Free energy of the six-state Potts ferromagnet on the stacked trellis lattice

The infinite stacked trellis lattice has sites A and B in each cell (x,y,z). The bonds are A–A(1,0,0), A–A(0,0,1), A–B, A–B(−1,0,0), A–B(0,−1,0), B–B(1,0,0), B–B(0,0,1) and their translates, where a bare letter means cell 0. Each site has one of the colours a, b, c, d, e, f, and δᵢⱼ is 1 for equal colours and 0 otherwise. The Boltzmann weight has a factor (3/2)^δᵢⱼ for each bond. Z sums these weights on a box of N sites with free boundaries. Bound p = lim (ln Z)/N, which is −βf per site.

Bounds are rounded outwards (lower ones down, upper ones up). Gaps and percentages come from the printed numbers.

The best product state found is uniform. By Gibbs–Bogoliubov, p is at least any state's entropy plus its mean log weight, here ln 6 + (7/12) ln(3/2), so p ≥ 2.0282.

Order the sites by z, then y, then x, then letter, and write the weight as a product of one factor W per site, which depends on that site and on a few earlier ones, its shield. Summing over the last site turns its W into a number R(shield), and so on backwards, so each site multiplies Z by between min R and max R. Moving a positive factor from some sites in one W to their translates in another leaves p unchanged, and can make R more even. Each site is numbered 0, and its shield 1, 2, … is the first k of its list, but always includes those before the semicolon, with which it interacts.
A: B(−1,0,0), A(−1,0,0), B(0,−1,0), A(0,0,−1); B(1,−1,0), A(1,0,−1), B(0,0,−1), B(1,0,−1)
B: A, B(−1,0,0), B(0,0,−1); B(1,0,−1), B(1,−1,0), A(1,0,−1), A(0,1,−1), B(2,−1,0)
Shield states are listed up to permuting the colours.

With nothing moved, only the sites that interact with site 0 matter.
A: W = (3/2)^(δ₀₁ + δ₀₂ + δ₀₃ + δ₀₄), so R(aaaa) = 81/16 + 5 = 161/16, R(aaab) = R(aaba) = R(abaa) = R(abbb) = 27/8 + 3/2 + 4 = 71/8, R(aabb) = R(abab) = R(abba) = 2×9/4 + 4 = 17/2, R(abcd) = 4×3/2 + 2 = 8, and otherwise R = 33/4.
B: W = (3/2)^(δ₀₁ + δ₀₂ + δ₀₃), so R(aaa) = 27/8 + 5 = 67/8, R(aab) = R(aba) = R(abb) = 9/4 + 3/2 + 4 = 31/4, R(abc) = 3×3/2 + 3 = 15/2.
Hence 8 × 15/2 ≤ e^(2p) ≤ 161/16 × 67/8, and 2.047 ≤ p ≤ 2.218.

At k = 3, move factors from 1,2 of A to 0,1 of B and 1,2 of B to 0,1 of A.
A: W = (3/2)^(δ₀₁ + δ₀₂ + δ₀₃ + δ₀₄) · (18/19)^δ₁₂ · (18/17)^δ₀₁, so R(aaaa) = 5.0782 + 5×0.9474 ≈ 9.815, R(aaab) = R(aaba) = 8.596, R(aabb) = 8.178, R(aabc) = 2.2570 + 2×1.4211 + 3×0.9474 ≈ 7.941, R(abaa) = 9.074, R(abab) = R(abba) = 8.632, R(abac) = R(abca) = 8.382, R(abbb) = 8.963, R(abbc) = R(abcb) = R(abcc) = 8.338, R(abcd) = 8.088.
B: W = (3/2)^(δ₀₁ + δ₀₂ + δ₀₃) · (19/18)^δ₀₁ · (17/18)^δ₁₂, so R(aaa) = 323/96 + 5×17/18 = 2329/288, R(aab) = 323/144 + 17/12 + 4×17/18 = 119/16, R(aba) = 19/8 + 3/2 + 4 = 63/8, R(abb) = 19/12 + 9/4 + 4 = 47/6, R(abc) = 19/12 + 2×3/2 + 3 = 91/12.
Hence, rounding outwards, 7.941 × 119/16 ≤ e^(2p) ≤ 9.816 × 2329/288, and 2.039 ≤ p ≤ 2.188.

At k = 5, move factors from 1,2 of A to 0,1 of B; 1,3 of A to 0,5 of B; 1,2 of B to 0,1 of A and 2,3 of B to 0,4 of B.
A: W = (3/2)^(δ₀₁ + δ₀₂ + δ₀₃ + δ₀₄) · (13/14)^(δ₁₂ + δ₁₃) · (18/17)^δ₀₁. The 52 sums run from R(aabca) = 2.2122 + 2×1.3929 + 3×0.9286 ≈ 7.784 to R(abbba) = 1.588 + 3.375 + 4 = 8.963.
B: W = (3/2)^(δ₀₁ + δ₀₂ + δ₀₃) · (14/13)^(δ₀₁ + δ₀₅) · (17/18)^δ₁₂ · (20/19)^(δ₀₄ − δ₂₃). The 52 sums run from R(abbcd) = 1.5346 + 2.1375 + 1 + 1.0231 + 2×0.9500 ≈ 7.595 to R(abaaa) = 2.747 + 1.500 + 4 = 8.247.
Hence, rounding outwards, 7.783 × 7.595 ≤ e^(2p) ≤ 8.964 × 8.247, and 2.039 ≤ p ≤ 2.152.

Next, arbitrary moved factors are optimized for each side separately, the lower one by a local search. The upper bound is then the Markov entropy decomposition, which replaces the entropy per site by that of a site given its shield. Gaps are relative to Δ = p − 2.0283, the gain over uniformly random states, which is 0.0502 at the midpoint of the best bounds.
k | shield states | p ≥ | p ≤ | gap/Δ | time
3 | 20 | 2.054 | 2.155 | 201% | 0.08 s
4 | 30 | 2.056 | 2.148 | 183% | 0.08 s
5 | 104 | 2.061 | 2.123 | 124% | 0.1 s
6 | 406 | 2.065 | 2.113 | 96% | 0.2 s
7 | 1,752 | 2.071 | 2.087 | 32% | 0.8 s
8 | 8,222 | 2.072 | 2.085 | 26% | 6 s

Adding B(0,0,−1) for A and A(0,1,−1) for B at k = 7 divides the gap by 3.0, while adding B(1,0,−1) for B at k = 4 removes 8.9% of it. The Bethe approximation, 2.0719, lies 0.20% of Δ below the best lower bound. At k = 6, the upper bound is 2.218 with nothing moved, no better with one-site factors, 2.116 with pairs and 2.113 with triples, as with all factors.

The local distribution that attains the k = 8 upper bound has, uncertified, ⟨δᵢⱼ⟩ = 0.267, against 0.167 in the product state. With the weight (3/2)^(δᵢⱼ) changed to w^(δᵢⱼ), the bounds on p are these.
w | product state ≥ | k = 6 ≥ | k = 6 ≤
8/7 | 1.869 | 1.8735 | 1.8771
5/4 | 1.921 | 1.933 | 1.944
4/3 | 1.959 | 1.978 | 1.998
3/2 | 2.028 | 2.065 | 2.113
5/3 | 2.089 | 2.150 | 2.242
2 | 2.469 | 2.474 | 2.572
3 | 3.847 | 3.8474 | 3.8504